Ground state of 3 logarithmic charges on the real line beside 1 fixed charge

3 classical unit charges move on the real line, with the pair energy −ln|x − x′|. Each also has the energy U(x) = x²/2 − 3x − (1/2) ln|x|, from a displaced harmonic trap and a charge 1/2 fixed at 0. Find the lowest energy E₀, and how many charges lie on each side of 0.

Bounds, including the cost of any other n, are rounded outwards (lower ones down, upper ones up). Gaps come from the printed bounds.

With the order fixed, and the number n of charges left of 0, every term is convex, so the energy lies above its tangent plane and a stationary point is that sector's minimum. Following Stieltjes, let y = Π(x − x_i). The force on x_i from the other mobile charges is y″/(2y′), and must equal U′ = x − 3 − (1/2)/x. So xy″ + (−2x² + 6x + 1)y′ vanishes at all 3 zeros of y, and is a multiple of y. The leading power fixes the factor as −6x + λ, with λ still free.

Moving −6xy to the left leaves a tridiagonal eigenvalue problem for λ:
1 ↦ 6x
x ↦ 4x² + 6x + 1
x² ↦ 2x³ + 12x² + 4x
x³ ↦ 18x³ + 9x²
The leading minors of λ minus this matrix, by the three-term recursion, are
λ
λ² − 6λ − 6
λ³ − 18λ² + 50λ + 72
λ⁴ − 36λ³ + 356λ² − 720λ − 1188

The last has 4 real roots. Each gives a y with a different n, as isolating its zeros in interval arithmetic shows, so every sector is covered. Σx and E use the unrounded zeros.
λ | Σx | zeros | n | E, at least
−1.048 | 9.524 | 1.986, 3.169, 4.368 | 0 | −14.910314
4.636 | 6.682 | −0.191, 2.769, 4.104 | 1 | −10.9918
11.956 | 3.022 | −0.525, −0.097, 3.644 | 2 | −3.3404
20.457 | −1.228 | −0.839, −0.328, −0.062 | 3 | 8.3780
Each sector attains its E, so −14.910314 ≤ E₀ ≤ −14.910313, with n = 0. Any other n costs at least 3.9 more. For n = 0, y ≈ x³ − 9.524x² + 28.82x − 27.50.

Cluster bounds, for comparison. Averaging over all subsets of m charges, E is 6/(m(m − 1)) times the mean energy of a subset in the weaker field tU, with t = (m − 1)/2. The same equation gives a subset's minimum. The last column is the gap per pair, relative to the unit coupling.
m | t | best positions | minimum | factor | lower bound | gap
2 | 1/2 | 2.2, 4.148 | −5.23010 | 3 | −15.691 | 26%